The Hartree–Fock weight in quinoxaline, from energy moments

Quinoxaline, C₈H₆N₂, has the SMILES c1ccc2nccnc2c1, whose order numbers its heavy atoms. It is held planar, with these (y, z) in Å and their images under y → −y: C1 (−0.71, −2.23), C3 (1.41, −1.04), C4 (0.72, 0.20), N5 (1.42, 1.37), C6 (0.71, 2.47). Hydrogens lie on the outer bisectors, with C–H = 1.09 Å. Ĥ is the Coulomb Hamiltonian of 8 of its 10 valence π electrons (60 electrons in all are frozen) in 8 orbitals: π₂² π₃² π₄² π₅² of Hartree–Fock (RHF) in 6-31G, and the lowest 4 of the 5 virtual π combinations closest to the STO-3G space. Its rounded integrals define a finite-basis problem, not the continuum one. Energies are in mEh, with totals counted from E(RHF) = −415.158 Eh. The Fock levels are π₂ −479 (20% each on C1 and C2), π₃ −459 (28% each on N5 and N8), π₄ −341 (19% each on C4 and C9), π₅ −325 (28% each on C10 and C3), π₆ 125 (22% each on N5 and N8), π₇ 180 (21% each on C4 and C9), π₈ 254 (23% each on C10 and C3) and π₉ 343 (19% each on C6 and C7). Percentages are uncertified weights of orbitals on atoms and, below, of vectors in excitations i → a of the RHF determinant (only the largest are listed).

ψ is the lowest of 900 ¹A₁ states (in C₂v), with energy E₀. Bound w = |⟨Φ|ψ⟩|², for the RHF determinant Φ, from its Lanczos coefficients a_k (diagonal) and b_k, which encode its energy moments, and a sharp floor under the second level. Bounds are rounded outwards. Widths are taken from the printed bounds; other table entries, intermediate steps and diagnostics use unrounded values.

As exceptions, (V/D)², the share of the variance and the share of the slack come from the printed numbers.

The second ¹A₁ level (49% π₄ → π₆), rounded down, is β = 161. A verified Cholesky factorization of Ĥ − β plus a rank-one term proves that only ψ lies below it (this step needs the whole matrix, and is not timed below). So w is Φ's whole weight below 161. These are the heaviest excitations in ψ, each with the norm V and mean energy D of its part of ĤΦ, and the first-order weight (V/D)² (all uncertified):
excitation | coupling V | energy D | (V/D)² | weight in ψ
π₄ π₅ → π₆ π₇ | 73 | 684 | 0.011 | 0.013
π₄² → π₇² | 61 | 624 | 0.0096 | 0.0098
π₅² → π₆² | 44 | 608 | 0.0052 | 0.0088
π₃ π₅ → π₆ π₈ | 60 | 809 | 0.0055 | 0.0077
π₂ π₅ → π₆ π₉ | 60 | 1036 | 0.0034 | 0.0072

Their V² make up 29% of the variance, b₁² = 248.31². With a₁ = 0, Cantelli's inequality gives w ≥ 161²/(161² + 248.31²) ≈ 0.295. Next, a₂ = 823.72, so the Ritz values are 411.86 ∓ √(411.86² + 248.31²) = −69.06 and 892.78. As E₀ is below the first, averaging (Ĥ − 892.78)² in Φ gives w ≤ (248.31² + 892.78²)/961.84² ≈ 0.929 (Gauss). For the other side, the pivots of the Lanczos matrix minus β start from d₁ = −161, with d₂ = 823.72 − 161 + 248.31²/161 = 1045.7. Closing the chain with a* = β + b₂²/d₂ = 161 + 407.60²/1045.7 = 319.9 makes β an eigenvalue, with the levels −111.9, 161 and 1094.5 (Gauss–Radau) and the lowest eigenvector (1, −0.4507, 0.4255). No spectrum with these moments has less weight below β (Chebyshev–Markov–Stieltjes), so w ≥ 1/(1 + 0.4507² + 0.4255²) ≈ 0.722.

Repeating this for 9 steps (3 ms to find a_k and b_k), the lowest levels also enclose E₀ (Lehmann, Ritz). The last column uses the uncertified w = 0.8872:
k | a_k | b_k | d_k | a* | E₀ ≥ | E₀ ≤ | w ≥ | w ≤ | width/(1 − w)
1 | 0 | 248 | −161 | −222 | −383.0 | 0 | 0.295 | 1 | 6.2
2 | 824 | 408 | 1046 | 320 | −112.0 | −69.0 | 0.722 | 0.929 | 1.8
3 | 1328 | 622 | 1008 | 544 | −87.6 | −78.6 | 0.842 | 0.902 | 0.53
4 | 1562 | 743 | 1017 | 704 | −83.3 | −80.8 | 0.872 | 0.893 | 0.19
5 | 1882 | 797 | 1178 | 701 | −82.03 | −81.39 | 0.8826 | 0.8890 | 0.057
6 | 1925 | 877 | 1224 | 789 | −81.73 | −81.54 | 0.8857 | 0.8879 | 0.020
7 | 1884 | 863 | 1095 | 841 | −81.648 | −81.589 | 0.88667 | 0.88743 | 0.0067
8 | 2073 | 921 | 1232 | 849 | −81.623 | −81.604 | 0.88700 | 0.88727 | 0.0024
9 | 2078 | 957 | 1229 | 906 | −81.6147 | −81.6087 | 0.887112 | 0.887208 | 0.00085

At k = 3, 75% of the slack is in the lower bound, whose spectrum puts 0.087 at 161. The true second level has 8.2×10⁻⁵, and the heaviest excited levels have 0.014 at 344 (21% π₅² → π₆²), 0.0098 at 440 (23% π₄² → π₆²) and 0.010 at 463 (18% π₄² → π₇²), uncertified. Lowering β to 40 or −33 would leave w ≥ 0.727 or 0.358. Knowing E₀ = −81.61 would give Eckart's w ≥ 161/242.61 ≈ 0.663, and Gordon's w ≤ 1/(1 + (81.61/248.31)²) ≈ 0.903, and then [0.858, 0.891] at k = 2, [0.8808, 0.8881] at k = 3 and [0.8854, 0.8875] at k = 4.